Ising model on the square lattice of alternating rows, with J₁, J₁′, J₁″, J₃ and J₃′

The infinite square lattice of alternating rows consists of the integer points (x, y), of type A for even y and B for odd y, with metric R² = x² + y². Each site has a spin σ = ±1, and H = Σ J σᵢσⱼ, counting each pair once, with couplings labelled by symmetry class.

class | R² | example | pairs per site
1 | 1 | (0,0) to (0,1), A–B | 1
1′ | 1 | (0,0) to (1,0), A–A | 1/2
1″ | 1 | (0,1) to (1,1), B–B | 1/2
3 | 4 | (0,0) to (0,2), A–A, ends share 1 class-1 neighbour | 1/2
3′ | 4 | (0,0) to (2,0), A–A, ends share no class-1 neighbours | 1/2

Bound the ground-state energy per site, E₀, for (J₁, J₁′, J₁″, J₃, J₃′) = (3, −2, 3, 2, 1), (10, −10, 9, 6, 11), (−5, −2, 3, −1, 1) and (8, 7, −7, 4, −2).

With spatial averages C = ⟨σᵢσⱼ⟩, the energy per site is E = J₁C₁ + (1/2)J₁′C₁′ + (1/2)J₁″C₁″ + (1/2)J₃C₃ + (1/2)J₃′C₃′. An inequality that holds in every state of a small cluster can be averaged over all the cluster's symmetry images. That makes it a linear constraint on these moments in any configuration, periodic or not. Below, a, b, c, … are the values on a cluster's sites, in order, and brackets give the classes of their pairs. Each step adds a constraint that the last optimum violates, and minimizes E again. The steps were picked from a wider search, with the final certificate known.

For (3, −2, 3, 2, 1), E = 3C₁ − C₁′ + (3/2)C₁″ + C₃ + (1/2)C₃′. Term by term, E ≥ −7 at the moments (C₁, C₁′, C₁″, C₃, C₃′) = (−1, 1, −1, −1, −1).
On the straight row a (0,0), b (0,1), c (0,2) [ab, bc in class 1; ac in 3], ⟨(a+b+c)²⟩ = 3 + 4C₁ + 2C₃ ≥ 1, as the sum is odd, so L₁ = 1 + 2C₁ + C₃ ≥ 0. It was −2 at the last optimum; now linear programming gives E ≥ −5 at (−1, 1, −1, 1, −1).
On the straight row a (0,0), b (1,0), c (2,0) [ab, bc in 1′; ac in 3′], (a−b+c)² ≥ 1 gives L₂ = 1 − 2C₁′ + C₃′ ≥ 0. It was −2; now E ≥ −4 at (−1, 1, −1, 1, 1).
On the square a (1,0), b (0,0), c (0,1), d (1,1) [bc, da in 1; ab in 1′; cd in 1″], one of a = b, b ≠ c, c ≠ d, d ≠ a must fail. Their failure rates obey (1 − C₁′)/2 + 2(1 + C₁)/2 + (1 + C₁″)/2 ≥ 1, or L₃ = 2 + 2C₁ − C₁′ + C₁″ ≥ 0. It was −2; now E ≥ −7/2 at (−1/2, 0, −1, 0, −1).
On a (2,0), b (2,1), c (1,1), d (0,1), e (0,0) [ab, de in 1; bc, cd in 1″; ea in 3′], one of a ≠ b, b ≠ c, c ≠ d, d ≠ e, e ≠ a must fail. Their failure rates obey 2(1 + C₁)/2 + 2(1 + C₁″)/2 + (1 + C₃′)/2 ≥ 1, or L₄ = 3 + 2C₁ + 2C₁″ + C₃′ ≥ 0. It was −1; now E ≥ −10/3 at (−1/3, 1/3, −1, −1/3, −1/3).
The certificate is E + 10/3 = L₁ + (1/3)L₂ + (1/3)L₃ + (1/6)L₄ + (5/6)(1 + C₁″), in which no term is negative. From above, a search of periodic cells suggests σ = −1 only at (0,0), (1,0), (0,1), (2,1), (1,2), (0,3), with periods (2,2), (−2,4) (12-site cell). Per cell 8 of 12, 2 of 6, 6 of 6, 4 of 6 and 4 of 6 pairs are antiparallel, which matches the optimum, so E₀ = −10/3.
Relative to the ordering energy (a uniformly random configuration’s energy minus this one’s), 10/3, the gap went 110%, 50%, 20%, 5.0%, 0, and dropping one constraint reopens it to 35% (L₁), 20% (L₂), 20% (L₃) or 5.0% (L₄). For general couplings the multipliers are J₃/2 on L₁, (J₃ + J₃′ − J₁ − J₁′)/6 on L₂, (2J₁ − J₁′ − 2J₃ − 2J₃′)/6 on L₃, (J₁ + J₁′ − J₃ + 2J₃′)/6 on L₄ and (3J₁″ + 4J₃ − 4J₁ − J₁′ − 2J₃′)/6 on (1 + C₁″). Varying J₃′ alone, the proof holds for 1/2 ≤ J₃′ ≤ 2. Below 1/2 the structure is beaten by σ = −1 only where 4x + y ≡ 0, 1, 3, 4 mod 8 (8-site cell), with moments (0, 1, −1, −1, 1). Above 2 it is beaten by σ = −1 only at (0,0), (0,1), (1,2), (0,3), with periods (2,2), (2,−2) (8-site cell), with moments (0, 0, −1, −1, −1).

For (10, −10, 9, 6, 11), E = 10C₁ − 5C₁′ + (9/2)C₁″ + 3C₃ + (11/2)C₃′. With L₁ to L₄, E ≥ −13 at (0, 0, −1, −1, −1).
The certificate is E + 13 = 3L₁ + (5/2)L₂ + 2L₄ + (1/2)(1 + C₁″) + (1 + C₃′). Take σ = −1 only at (0,0), (0,1), (1,2), (0,3), with periods (2,2), (2,−2) (8-site cell). Per cell 4 of 8, 2 of 4, 4 of 4, 4 of 4 and 4 of 4 pairs are antiparallel, which matches the optimum, so E₀ = −13.
Relative to the ordering energy, 13, dropping one constraint reopens the gap to 42% (L₁), 38% (L₂) or 15% (L₄). As C₃ = −1 + L₁ − L₄ + 2(1 + C₁″) + (1 + C₃′), and C₃ ≥ −1 always, any configuration within ε of E₀ has −1 ≤ C₃ ≤ −1 + 4ε.

For (−5, −2, 3, −1, 1), E = −5C₁ − C₁′ + (3/2)C₁″ − (1/2)C₃ + (1/2)C₃′. With L₁ to L₄, E ≥ −15/2 at (1, 1, −1, 1, 1).
On the sites of L₃, one of a = b, b = c, c ≠ d, d = a must fail. Their failure rates obey (1 − C₁′)/2 + 2(1 − C₁)/2 + (1 + C₁″)/2 ≥ 1, or L₅ = 2 − 2C₁ − C₁′ + C₁″ ≥ 0. It was −2; now E ≥ −13/2 at (1, −1, −1, 1, −1).
On the sites of L₂, (a+b+c)² ≥ 1 gives L₆ = 1 + 2C₁′ + C₃′ ≥ 0. It was −2; now E ≥ −6 at (1, 0, 0, 1, −1).
The certificate is E + 6 = (3/2)L₅ + (1/4)L₆ + 2(1 − C₁) + (1/2)(1 − C₃) + (1/4)(1 + C₃′). Take σ = −1 only where x ≡ 0, 1 mod 4 (8-site cell). Per cell 0 of 8, 2 of 4, 2 of 4, 0 of 4 and 4 of 4 pairs are antiparallel, which matches the optimum, so E₀ = −6.
Relative to the ordering energy, 6, the gap went 25%, 8.3%, 0, and dropping one constraint reopens it to 25% (L₅) or 8.3% (L₆). The simpler choice of σ = −1 only where x ≡ 0 mod 2 (4-site cell) has moments (1, −1, −1, 1, 1), so the certificate's nonzero term is 1 + C₃′ = 2, and it lies (1/4)·2 = 1/2 above the lower bound.

For (8, 7, −7, 4, −2), E = 8C₁ + (7/2)C₁′ − (7/2)C₁″ + 2C₃ − C₃′. With L₁ to L₆, E ≥ −14 at (−1, −1, 1, 1, 1).
On the sites of L₃, one of a ≠ b, b ≠ c, c = d, d ≠ a must fail. Their failure rates obey (1 + C₁′)/2 + 2(1 + C₁)/2 + (1 − C₁″)/2 ≥ 1, or L₇ = 2 + 2C₁ + C₁′ − C₁″ ≥ 0. It was −2; now E ≥ −10 at (0, −1, 1, −1, 1).
The certificate is E + 10 = 2L₁ + 2L₇ + (3/2)(1 + C₁′) + (3/2)(1 − C₁″) + (1 − C₃′). Take σ = +1 only where 2x + y ≡ 0 mod 4 (4-site cell). Per cell 2 of 4, 2 of 2, 0 of 2, 2 of 2 and 0 of 2 pairs are antiparallel, which matches the optimum, so E₀ = −10.
Relative to the ordering energy, 10, the gap went 40%, 0, and dropping one constraint reopens it to 10% (L₁) or 40% (L₇). For general couplings the multipliers are J₃/2 on L₁, (J₁ − J₃)/2 on L₇, (J₁′ + J₃ − J₁)/2 on (1 + C₁′), (J₃ − J₁ − J₁″)/2 on (1 − C₁″) and −J₃′/2 on (1 − C₃′). Varying J₁″ alone, the proof holds for J₁″ ≤ −4. Above −4 the structure is beaten by σ = −1 only where x + y ≡ 0 mod 2 (4-site cell), with moments (−1, −1, −1, 1, 1).

The searches whose results were kept took 0.4 s.